Anharmonic zero-point energy of the germyl anion

In dimensionless normal coordinates q ∈ ℝ⁶, without rotational and Coriolis terms, model the germyl anion (SMILES [GeH3-]) by H = Σωᵢ(pᵢ² + qᵢ²)/2 + V₃ + V₄ + 1.5Σqᵢ⁶, with pᵢ = −i∂ᵢ. In cm⁻¹, ω₁ = 1728 (Ge–H stretch), ω₂ = 1725 (Ge–H stretch), ω₃ = 1725 (Ge–H stretch), ω₄ = 887 (bend), ω₅ = 887 (bend) and ω₆ = 844 (bend), and

V₃ = −110q₁³ − 327(q₁q₂² + q₁q₃²) + 52q₁q₆² − 78q₂³ + 37(q₂²q₆ + q₃²q₆) + 234q₂q₃² + 40q₂q₃q₅ + 19q₄q₅²,
V₄ = 9.2q₁⁴ + 52(q₁²q₂² + q₁²q₃²) − 16(q₁²q₄² + q₁²q₅²) − 21q₁²q₆² + 24q₁q₂³ − 72q₁q₂q₃² + 34(q₁q₂q₄q₆ + q₁q₃q₅q₆) + 13(q₂⁴ + q₃⁴) + 27q₂²q₃² − 13(q₂²q₄² + q₃²q₅²) − 26(q₂²q₅² + q₃²q₄²) − 20(q₂²q₆² + q₃²q₆²) − 32q₂q₃q₅q₆ − 0.19(q₄⁴ + q₅⁴) − 0.16q₆⁴.

These are the leading terms, rounded, of a fit to B3LYP/def2-TZVPPD gradients (dropping the other terms can break the symmetry), and the sextic wall is added by hand. Bound the lowest eigenvalue E. All claims are about this model, not about experiment.

Bounds, including any figure marked "at least", are rounded outwards (lower ones down, upper ones up), and the threshold for t is rounded up. Widths and percentages come from the printed numbers.

The wall is needed. Without it, the potential along q = t(0, 0, 0, 1, 0, 0) is 443.5t² − 0.19t⁴, negative beyond t = 48.4, so a wave packet moved out there has arbitrarily low energy.

The harmonic ground state has energy 3898, plus ¾(9.2 + 26 − 0.38 − 0.16) + ¼(104 − 32 − 21 + 27 − 26 − 52 − 40) = 15.995 from V₄ and 16.875 from the wall. So E ≤ 3930.87. At second order, V₃'s mean slopes lower this by 466²/3456 + 9.5²/1774 + 37²/1688 = 63.70, and its three-quantum states by 16.04 (5.16 from q₁q₂²). The result, 3851.13, is no bound.

For polynomials Wᵢ(q), ‖(∂ᵢ + Wᵢ)ψ‖² ≥ 0 says that pᵢ² ≥ ∂ᵢWᵢ − Wᵢ². So E ≥ L if the potential plus Σωᵢ(∂ᵢWᵢ − Wᵢ²)/2 − L is a sum of squares. A semidefinite program finds W and Gram matrices of sizes 50 and 34, which are then made exact and checked. The slack is the distance from L to the best upper bound, 3856.11, relative to the 74.8 by which the harmonic state lies above that.

terms in Wᵢ | coefficients | L | slack | time
linear | 24 | 2518.0 | 1790% | 800 ms
linear, and qᵢ², qᵢ³ | 34 | 3299.8 | 744% | 1.2 s
any quadratic (without qᵢ³) | 92 | 3550.5 | 409% | 0.96 s
cubic in qᵢ and one other mode | 132 | 3811.7 | 59% | 1.2 s
any cubic | 268 | 3840.9 | 20% | 3.3 s

Ritz's method gives E ≤ 3870.21 with up to 2 quanta (28 states), 3856.33 with up to 4 quanta (210 states), 3856.13 with up to 6 quanta (924 states) and 3856.11 with up to 10 quanta (8008 states).

The last certificate's largest terms are

W₁ ≈ 0.991q₁ − 0.185 − 0.06q₁² − 0.052q₃²
W₂ ≈ 0.995q₂ − 0.13q₁q₂ − 0.043q₂² + 0.033q₃²
W₃ ≈ 0.997q₃ − 0.131q₁q₃ + 0.096q₂q₃ + 0.013q₃q₆
W₄ ≈ 0.994q₄ − 0.021q₃²q₄ − 0.013q₁²q₄ − 0.012q₂²q₄
W₅ ≈ 0.991q₅ − 0.022q₂²q₅ + 0.017q₂q₃ + 0.015q₄q₅
W₆ ≈ 0.994q₆ + 0.034q₁q₆ + 0.021 + 0.019q₂²

To first order, −327q₁q₂² calls for 2·(−327)/5178 = −0.13 as the coefficient of q₁q₂ in W₂; the optimum has −0.13. The dual program is a relaxation: it minimizes the energy over moments of q that obey just these inequalities. The next table gives the fall in L when one Wᵢ alone is kept linear, and uncertified moments for linear W / cubic W / the best Ritz state.

mode | loss | ⟨q⟩ | ⟨q²⟩ | ⟨q⁴⟩
1 (1728) | 60 | 0.154 / 0.269 / 0.262 | 0.816 / 0.594 / 0.580 | 8.41 / 0.98 / 1.02
2 (1725) | 59 | −0.058 / 0.0001 / −0.001 | 0.814 / 0.523 / 0.515 | 8.57 / 0.76 / 0.79
3 (1725) | 36 | 0 | 0.768 / 0.521 / 0.515 | 7.99 / 0.74 / 0.79
4 (887) | 1.6 | −0.062 / −0.012 / −0.011 | 0.815 / 0.513 / 0.508 | 8.48 / 0.79 / 0.77
5 (887) | 1.6 | 0 | 0.842 / 0.513 / 0.508 | 9.45 / 0.79 / 0.77
6 (844) | 1.7 | −0.082 / −0.047 / −0.046 | 0.898 / 0.510 / 0.505 | 10.47 / 0.78 / 0.76

Of the first row's slack, the second row (one-mode terms) removes 58%, and the fourth (those and pairs of modes) 97%. For this model of the germyl anion, 3840.9 ≤ E ≤ 3856.11, a width of 0.39% of E. The harmonic value 3898 is too high by at least 41, and the second-order one is not excluded. With the wall raised from 1.5, the same methods give [3866, 3892] (width 26) at 4.5 and [3938, 3992] (width 54) at 15.

Gaps and ratios use the printed bounds unless stated. Intermediate decimals and uncertified values are each rounded from full precision. The final lower bound is the row 'any cubic', and needs its whole certificate, not just the terms printed.